Bounds on the spread of a 5σ hole in HBeCl

HBeCl is linear, in the order H–Be–Cl along z. It has Be–H = 1.32 Å and Be–Cl = 1.82 Å. Ĥ is the Coulomb Hamiltonian of 10 electrons (12 more are frozen) in 9 orbitals: 5σ² 6σ² 7σ² 2π⁴ of Hartree–Fock (RHF) in cc-pVDZ, and the 4 virtual combinations closest to the ANO-RCC-MB space. Its rounded integrals define a finite-basis problem, not the continuum one. Energies are in eV, with totals counted from E(RHF) = −474.791 Eh. The Fock levels are 5σ −29.46 (84% on Cl), 6σ −14.87 (84% on Cl), 7σ −13.12 (51% on H), 2π −12.83 (94% on Cl), 3π 3.61 (94% on Be), 8σ 6.92 (71% on Be) and 9σ 19.29 (55% on Be). Percentages are uncertified weights of orbitals on atoms and, below, of vectors in excitations i → a of the RHF determinant (only the largest are listed).

ψ is the lowest of 1436 ¹A₁ states (in C₂v). An electron is suddenly removed from 5σ. Bound the probability F(t) that the ion is left less than t above ψ, from k Lanczos steps on the normalized hole state. Their diagonal and off-diagonal elements a_k and b_k are fixed by its first 2k energy moments (ψ comes from an untimed, verified diagonalization). Bounds are rounded outwards. Widths are taken from the printed bounds; other table entries, intermediate steps and diagnostics use unrounded values.

The 5σ spin orbital has occupation 0.9987, and its hole spreads over 2308 ²A₁ states with mean a₁ = 29.824, against Koopmans' 29.46. The variance, b₁² = 4.625², is 39% 5σ 2π → 3π, 17% 5σ² → 8σ and 12% 5σ 6σ → 8σ. By Cantelli, F(22) ≤ 4.625²/(4.625² + 7.824²) < 0.260 and F(46) ≥ 16.176²/(4.625² + 16.176²) ≈ 0.924.

With a₂ = 49.537 and b₂ = 12.501, the orthonormal polynomials at t = 34 are p₁ = 4.176/4.625 = 0.9029 and p₂ = (−15.537×0.9029 − 4.625)/12.501 = −1.4921. So a line at 34 can hold at most 1/(1 + 0.9029² + 1.4921²) ≈ 0.248. It does so when the Lanczos matrix is extended to 3×3 with the diagonal element 34 − 12.501×0.9029/(−1.4921) ≈ 41.6, which gives the rounded weights 0.7364 at 27.8, 0.2474 at 34 and 0.0163 at 59.2. By the Chebyshev–Markov–Stieltjes inequalities, its weight below t, without and with that line, encloses the true one: F(34) is in [0.736, 0.984]. No gap is needed.

The chain goes on with (a, b) = (58.0, 22.0), (62.1, 29.0), …, and 32 steps take 210 ms. The table bounds F(t), and its last row the most that any cell of a fine partition of the energy axis can hold:
t | k = 1 | k = 2 | k = 4 | k = 8 | k = 16 | k = 32
22 | [0, 0.260] | [0, 0.067] | [0, 0.021] | [0, 0.017] | [0, 0.008] | [0.001, 0.003]
26 | [0, 0.595] | [0, 0.324] | [0, 0.197] | [0, 0.154] | [0, 0.120] | [0.001, 0.056]
28 | [0, 0.866] | [0, 0.800] | [0, 0.776] | [0.001, 0.700] | [0.007, 0.641] | [0.088, 0.485]
30 | [0.001, 1] | [0.132, 0.977] | [0.300, 0.958] | [0.393, 0.949] | [0.433, 0.945] | [0.492, 0.940]
32 | [0.181, 1] | [0.542, 0.982] | [0.657, 0.968] | [0.749, 0.956] | [0.812, 0.951] | [0.898, 0.944]
34 | [0.448, 1] | [0.736, 0.984] | [0.785, 0.975] | [0.849, 0.962] | [0.900, 0.953] | [0.929, 0.946]
38 | [0.757, 1] | [0.866, 0.990] | [0.879, 0.985] | [0.911, 0.972] | [0.934, 0.958] | [0.940, 0.952]
46 | [0.924, 1] | [0.932, 1] | [0.944, 0.997] | [0.949, 0.995] | [0.952, 0.993] | [0.958, 0.986]
any one line | ≤ 1 | ≤ 0.97 | ≤ 0.93 | ≤ 0.91 | ≤ 0.81 | ≤ 0.63

Diagonalization (uncertified) finds the main lines 0.11 at 27.47 (48% 2π² → 8σ), 0.12 at 29.25 (42% 7σ² → 8σ), 0.32 at 29.38 (32% 5σ hole) and 0.13 at 29.61 (60% 7σ 2π² → 3π²). The widest interval left, at t = 30, is 0.39 eV from the line at 29.61. No line has half the weight, but 32 steps do not prove it.

For each hole, the same bounds on F at a window's two ends bound the weight in it:
hole | occupation | a₁ | b₁ | k | heaviest Ritz line | window | weight in it
5σ | 0.999 | 29.82 | 4.62 | 32 | 0.601 at 29.61 | 28 to 32 | [0.413, 0.856]
6σ | 0.994 | 15.25 | 3.97 | 32 | 0.947 at 14.44 | 12 to 16 | [0.947, 0.948]
7σ | 0.988 | 13.38 | 3.67 | 32 | 0.940 at 12.50 | 10 to 14 | [0.939, 0.940]
2π | 0.996 | 13.16 | 4.01 | 32 | 0.953 at 12.35 | 10 to 14 | [0.952, 0.953]